The best order of 7 unequal ions in a linear harmonic trap

7 classical particles move on the x axis: 3 of kind A (charge q = 1, trap energy 2x²), 2 of kind B (charge q = 2, trap energy 0.5x²), 1 of kind C (charge q = 2, trap energy x²) and 1 of kind D (charge q = 4, trap energy 1.5x²). A pair at distance r adds qq′/r. Find the order in the ground state, and enclose its energy E₀.

Bounds, including the cost of other orders, are rounded outwards (lower ones down, upper ones up), and the closest rival's energy down and its slack up. Percentages come from the printed bounds.

Clusters first. Write each trap energy as kx²/2. The k total 19, so Lagrange's identity bounds the trap energy below by Σ_pairs kk′r²/38, and each pair can be minimized alone.
pair | number | energy | best r | minimum
AA | 3 | (8/19)r² + 1/r | 1.059 | 1.4165
AB | 6 | (2/19)r² + 2/r | 2.118 | 1.4165
AC | 3 | (4/19)r² + 2/r | 1.681 | 1.7847
AD | 3 | (6/19)r² + 4/r | 1.85 | 3.2430
BB | 1 | (1/38)r² + 4/r | 4.236 | 1.4165
BC | 2 | (1/19)r² + 4/r | 3.362 | 1.7847
BD | 2 | (3/38)r² + 8/r | 3.7 | 3.2430
CD | 1 | (3/19)r² + 8/r | 2.937 | 4.0859
So E₀ ≥ 43.38. The sum of a triple's three such pair energies has the minimum (certified as below) AAA 4.741 (×1), AAB 4.406 (×6), AAC 5.271 (×3), AAD 8.302 (×3), BAB 4.249 (×3), BAC 5.003 (×6), BAD 7.911 (×6), CAD 9.188 (×3), BCB 5.218 (×1), BDB 8.318 (×1), BCD 9.684 (×2). Each pair lies in 5 triples, and dividing the total by 5 gives E₀ ≥ 44.51. The 35 clusters of 4, divided by 10, give 46.36. The 21 clusters of 5, divided by 10, give 48.25.

In a fixed order each pair energy is convex in x′ − x, so it lies above its tangent at trial positions, a constant force qq′/r². The particles then decouple. With G the net force on one from the others, minimizing kx²/2 − Gx gives E ≥ E_trial − Σ (kx − G)²/(2k) for that whole order. Take BCAAADB at −3.05, −1.57, −0.66, −0.13, 0.4, 1.49, 3.29. For each later particle, a row gives the distance, the pair energy and the force on that particle.
B₁ | 1.48, 2.7027, 1.8262 | 2.39, 0.83682, 0.3501 | 2.92, 0.68493, 0.2346 | 3.45, 0.57971, 0.168 | 4.54, 1.76211, 0.3881 | 6.34, 0.63091, 0.0995
C₂ | 0.91, 2.1978, 2.4152 | 1.44, 1.38889, 0.9645 | 1.97, 1.01523, 0.5153 | 3.06, 2.61438, 0.8544 | 4.86, 0.82305, 0.1694
A₃ | 0.53, 1.88679, 3.56 | 1.06, 0.9434, 0.89 | 2.15, 1.86047, 0.8653 | 3.95, 0.50633, 0.1282
A₄ | 0.53, 1.88679, 3.56 | 1.62, 2.46914, 1.5242 | 3.42, 0.5848, 0.171
A₅ | 1.09, 3.66972, 3.3667 | 2.89, 0.69204, 0.2395
D₆ | 1.8, 4.44444, 2.4691
particle | G | kx | slack
B₁ | −3.0665 | −3.05 | 0.00014
C₂ | −3.0926 | −3.14 | 0.00056
A₃ | −2.6782 | −2.64 | 0.00018
A₄ | −0.4961 | −0.52 | 7.1×10⁻⁵
A₅ | 1.5271 | 1.6 | 0.00066
D₆ | 4.5296 | 4.47 | 0.00059
B₇ | 3.2767 | 3.29 | 8.8×10⁻⁵
The rows' pair energies sum to 7.19718 + 8.03935 + 5.19699 + 4.94073 + 4.36176 + 4.44444, and the trap adds 17.08335. The minimum for BCAAADB is therefore in [51.2615, 51.2639].

trial for BCAAADB | lower | upper | gap/E₀
equal spacing 1.1 from −3.3, matched to the equilibrium | 24 | 60 | 70%
equilibrium rounded to 0.1 | 50.88 | 51.32 | 0.86%
equilibrium rounded to 0.01 | 51.2615 | 51.2639 | 0.0047%
equilibrium rounded to 0.001 | 51.263482 | 51.263530 | 9.4×10⁻⁵%
Measured from the final upper bound, the cluster bounds leave 15%, 13%, 9.6% and 5.9%.

The closest rival, BBCAAAD, taken at −3.6, −2.3, −1.1, −0.3, 0.2, 0.7, 2, has the unbalanced forces −0.092, 0.414, −0.14, −0.747, −0.393, 0.781, −0.122, so it can't go below its energy less its slack, 52.706 − 0.263 = 52.443. Certifying all 210 orders (up to reflection) at their equilibria, in interval arithmetic, took 0.4 s. The table has the lowest 14 and the highest two.
rank | order | spacings | E, at least
1 | BCAAADB | 1.49, 0.91, 0.53, 0.53, 1.10, 1.80 | 51.263522
2 | BBCAAAD | 1.33, 1.15, 0.78, 0.52, 0.54, 1.27 | 52.67
3 | BBAAACD | 1.39, 1.06, 0.53, 0.51, 0.74, 1.36 | 53.27
4 | BDAAABC | 1.79, 1.10, 0.53, 0.53, 0.90, 1.07 | 53.95
5 | BBAAADC | 1.39, 1.07, 0.54, 0.52, 1.00, 1.39 | 54.01
6 | BACAADB | 1.46, 0.63, 0.68, 0.53, 1.10, 1.79 | 54.19
7 | BCAAABD | 1.48, 0.90, 0.52, 0.51, 0.79, 1.31 | 54.24
8 | BCBAAAD | 1.41, 0.97, 0.77, 0.51, 0.53, 1.27 | 54.38
9 | BBACAAD | 1.36, 1.06, 0.64, 0.65, 0.53, 1.27 | 54.44
10 | BBAACAD | 1.38, 1.06, 0.53, 0.64, 0.64, 1.26 | 54.61
11 | BAAACDB | 1.48, 0.54, 0.50, 0.67, 1.23, 1.75 | 54.78
12 | BAAADCB | 1.49, 0.55, 0.51, 0.91, 1.26, 1.44 | 55.12
13 | BAACADB | 1.47, 0.54, 0.61, 0.65, 1.10, 1.77 | 55.19
14 | BBDAAAC | 1.32, 1.44, 0.96, 0.51, 0.54, 1.08 | 55.22
209 | AABDBCA | 0.49, 0.52, 0.96, 1.01, 0.75, 0.53 | 79.72
210 | AABBDCA | 0.48, 0.51, 0.74, 0.98, 0.98, 0.54 | 80.07
The first equilibrium's energy is at most 51.263523. So 51.263522 ≤ E₀ ≤ 51.263523, and the ground state is BCAAADB. Any inequivalent order costs at least 1.4 more, about 2.7% of E₀.